The zero-point energy of springs on a graph of five sites and seven bonds

Each site has a position x and a momentum p = −i∂/∂x. Enclose the lowest eigenvalue E₀ of
  (a) 2H = Σ pᵢ² + 4x₁² + 4x₂² + x₃² + x₄² + 4x₅² + 3(x₁ − x₂)² + 4(x₁ − x₃)² + 4(x₁ − x₄)² + 3(x₂ − x₅)² + 4(x₃ − x₄)² + 4(x₃ − x₅)² + 4(x₄ − x₅)²
  (b) 2H = Σ pᵢ² + x₁² + x₂² + x₃² + x₄² + x₅² + (x₁ − x₂)² + (x₁ − x₃)² + (x₁ − x₄)² + (x₂ − x₅)² + (x₃ − x₄)² + (x₃ − x₅)² + (x₄ − x₅)²
  (c) 2H = Σ pᵢ² + x₁² + x₂² + x₃² + x₄² + x₅² + (x₁ − x₂)² + 2(x₁ − x₃)² + (x₁ − x₄)² + (x₂ − x₅)² + 2(x₃ − x₄)² + (x₃ − x₅)² + 2(x₄ − x₅)²

Bounds are rounded outwards (lower ones down, upper ones up), and the rounded matrix W has its diagonal lowered where the proof needs it. Percentages come from the rounded numbers as printed.

(a) The potential is xᵀKx/2, with K = [[15, −3, −4, −4, 0], [−3, 10, 0, 0, −3], [−4, 0, 13, −4, −4], [−4, 0, −4, 13, −4], [0, −3, −4, −4, 15]]. Dropping the springs gives E₀ ≥ 4, and a product of Gaussians gives E₀ ≤ ½Σ√Kᵢᵢ = √10/2 + √13 + √15 ≤ 9.0597. The exact answer is ½ tr √K, so let W be a rounded, symmetric √K. With A = ∇ + Wx and R = K − W², 2H = A†·A + ΣWᵢᵢ + xᵀRx. If R is diagonally dominant then R ⪰ 0, and ½ tr W is a lower bound. The energy of the state exp(−xᵀWx/2) exceeds that by ¼ tr(RW⁻¹), which is at most (tr R)/(4w) if W ⪰ w > 0.

Keeping only the diagonal and the bonds, take W = [[3.4, −0.5, −0.6, −0.6, 0], [−0.5, 2.8, 0, 0, −0.5], [−0.6, 0, 3.1, −0.7, −0.6], [−0.6, 0, −0.7, 3.1, −0.6], [0, −0.5, −0.6, −0.6, 3.4]].
Then R = [[2.47, 0.1, −0.52, −0.52, −0.97], [0.1, 1.66, −0.6, −0.6, 0.1], [−0.52, −0.6, 2.18, −0.38, −0.52], [−0.52, −0.6, −0.38, 2.18, −0.52], [−0.97, 0.1, −0.52, −0.52, 2.47]], whose diagonal dominates by 0.36, 0.26, 0.16, 0.16, 0.36. So E₀ ≥ 7.9. Gershgorin's discs give w = 1.2, and E₀ ≤ 7.9 + 10.96/(4·1.2) = 611/60 ≤ 10.1834, which does not improve on the earlier upper bound.

Take W = [[3.65, −0.45, −0.65, −0.65, −0.15], [−0.45, 3, −0.1, −0.1, −0.45], [−0.65, −0.1, 3.35, −0.7, −0.65], [−0.65, −0.1, −0.7, 3.35, −0.65], [−0.15, −0.45, −0.65, −0.65, 3.65]].
Then R = [[0.6075, −0.205, −0.0475, −0.0475, 0.0475], [−0.205, 0.575, −0.02, −0.02, −0.205], [−0.0475, −0.02, 0.4325, −0.165, −0.0475], [−0.0475, −0.02, −0.165, 0.4325, −0.0475], [0.0475, −0.205, −0.0475, −0.0475, 0.6075]], whose diagonal dominates by 0.26, 0.125, 0.1525, 0.1525, 0.26. So E₀ ≥ 8.5. Gershgorin's discs give w = 1.25, and E₀ ≤ 8.5 + 2.655/(4·1.25) = 9.031.

Hence 8.5 ≤ E₀ ≤ 9.031, a gap of 11% of the upper bound on what the springs add (9.031 − 4 = 5.031). Numerically (uncertified) E₀ ≈ 8.6919, so the upper bound has 64% of the slack.

(b) Now K = [[4, −1, −1, −1, 0], [−1, 3, 0, 0, −1], [−1, 0, 4, −1, −1], [−1, 0, −1, 4, −1], [0, −1, −1, −1, 4]]. Without springs, E₀ ≥ 5/2 = 2.5, and a product of Gaussians gives E₀ ≤ ½Σ√Kᵢᵢ = 4 + √3/2 ≤ 4.8661.

Keeping only the diagonal and the bonds, take W = [[1.8, −0.3, −0.3, −0.3, 0], [−0.3, 1.5, 0, 0, −0.3], [−0.3, 0, 1.8, −0.3, −0.3], [−0.3, 0, −0.3, 1.8, −0.3], [0, −0.3, −0.3, −0.3, 1.8]].
Then R = [[0.49, −0.01, −0.01, −0.01, −0.27], [−0.01, 0.57, −0.18, −0.18, −0.01], [−0.01, −0.18, 0.49, −0.1, −0.01], [−0.01, −0.18, −0.1, 0.49, −0.01], [−0.27, −0.01, −0.01, −0.01, 0.49]], whose diagonal dominates by 0.19, 0.19, 0.19, 0.19, 0.19. So E₀ ≥ 4.35. Gershgorin's discs give w = 0.9, and E₀ ≤ 4.35 + 2.53/(4·0.9) = 1819/360 ≤ 5.0528, which does not improve on the earlier upper bound.

Take W = [[1.88, −0.28, −0.28, −0.28, −0.06], [−0.28, 1.62, −0.06, −0.06, −0.28], [−0.28, −0.06, 1.88, −0.3, −0.28], [−0.28, −0.06, −0.3, 1.88, −0.28], [−0.06, −0.28, −0.28, −0.28, 1.88]].
Then R = [[0.2268, −0.0704, −0.0648, −0.0648, −0.0096], [−0.0704, 0.2116, 0.0352, 0.0352, −0.0704], [−0.0648, 0.0352, 0.2152, −0.0324, −0.0648], [−0.0648, 0.0352, −0.0324, 0.2152, −0.0648], [−0.0096, −0.0704, −0.0648, −0.0648, 0.2268]], whose diagonal dominates by 0.0172, 0.0004, 0.018, 0.018, 0.0172. So E₀ ≥ 4.57. Gershgorin's discs give w = 0.94, and E₀ ≤ 4.57 + 1.0956/(4·0.94) ≤ 4.8614.

Hence 4.57 ≤ E₀ ≤ 4.8614, a gap of 12% of the upper bound on what the springs add (4.8614 − 2.5 = 2.3614). Numerically E₀ ≈ 4.7088, so the upper bound has 52% of the slack.

(c) Now K = [[5, −1, −2, −1, 0], [−1, 3, 0, 0, −1], [−2, 0, 6, −2, −1], [−1, 0, −2, 6, −2], [0, −1, −1, −2, 5]]. Without springs, E₀ ≥ 5/2 = 2.5, and a product of Gaussians gives E₀ ≤ ½Σ√Kᵢᵢ = √3/2 + √5 + √6 ≤ 5.5516.

Keeping only the diagonal and the bonds, take W = [[2, −0.3, −0.5, −0.3, 0], [−0.3, 1.4, 0, 0, −0.3], [−0.5, 0, 2.2, −0.5, −0.3], [−0.3, 0, −0.5, 2.2, −0.5], [0, −0.3, −0.3, −0.5, 2]].
Then R = [[0.57, 0.02, −0.05, 0.01, −0.39], [0.02, 0.86, −0.24, −0.24, 0.02], [−0.05, −0.24, 0.57, −0.1, 0.01], [0.01, −0.24, −0.1, 0.57, −0.05], [−0.39, 0.02, 0.01, −0.05, 0.57]], whose diagonal dominates by 0.1, 0.34, 0.17, 0.17, 0.1. So E₀ ≥ 4.9. Gershgorin's discs give w = 0.8, and E₀ ≤ 4.9 + 3.14/(4·0.8) = 941/160 ≤ 5.8813, which does not improve on the earlier upper bound.

Take W = [[2.1, −0.3, −0.5, −0.3, −0.1], [−0.3, 1.6, −0.05, −0.05, −0.3], [−0.5, −0.05, 2.3, −0.5, −0.3], [−0.3, −0.05, −0.5, 2.3, −0.5], [−0.1, −0.3, −0.3, −0.5, 2.1]].
Then R = [[0.15, 0.04, 0.005, 0.005, 0.03], [0.04, 0.255, −0.07, −0.07, 0.04], [0.005, −0.07, 0.1175, −0.0025, 0.005], [0.005, −0.07, −0.0025, 0.1175, 0.005], [0.03, 0.04, 0.005, 0.005, 0.15]], whose diagonal dominates by 0.07, 0.035, 0.035, 0.035, 0.07. So E₀ ≥ 5.2. Gershgorin's discs give w = 0.9, and E₀ ≤ 5.2 + 0.79/(4·0.9) = 1951/360 ≤ 5.4195.

Hence 5.2 ≤ E₀ ≤ 5.4195, a gap of 7.5% of the upper bound on what the springs add (5.4195 − 2.5 = 2.9195). Numerically E₀ ≈ 5.3157, so the lower bound has 53% of the slack.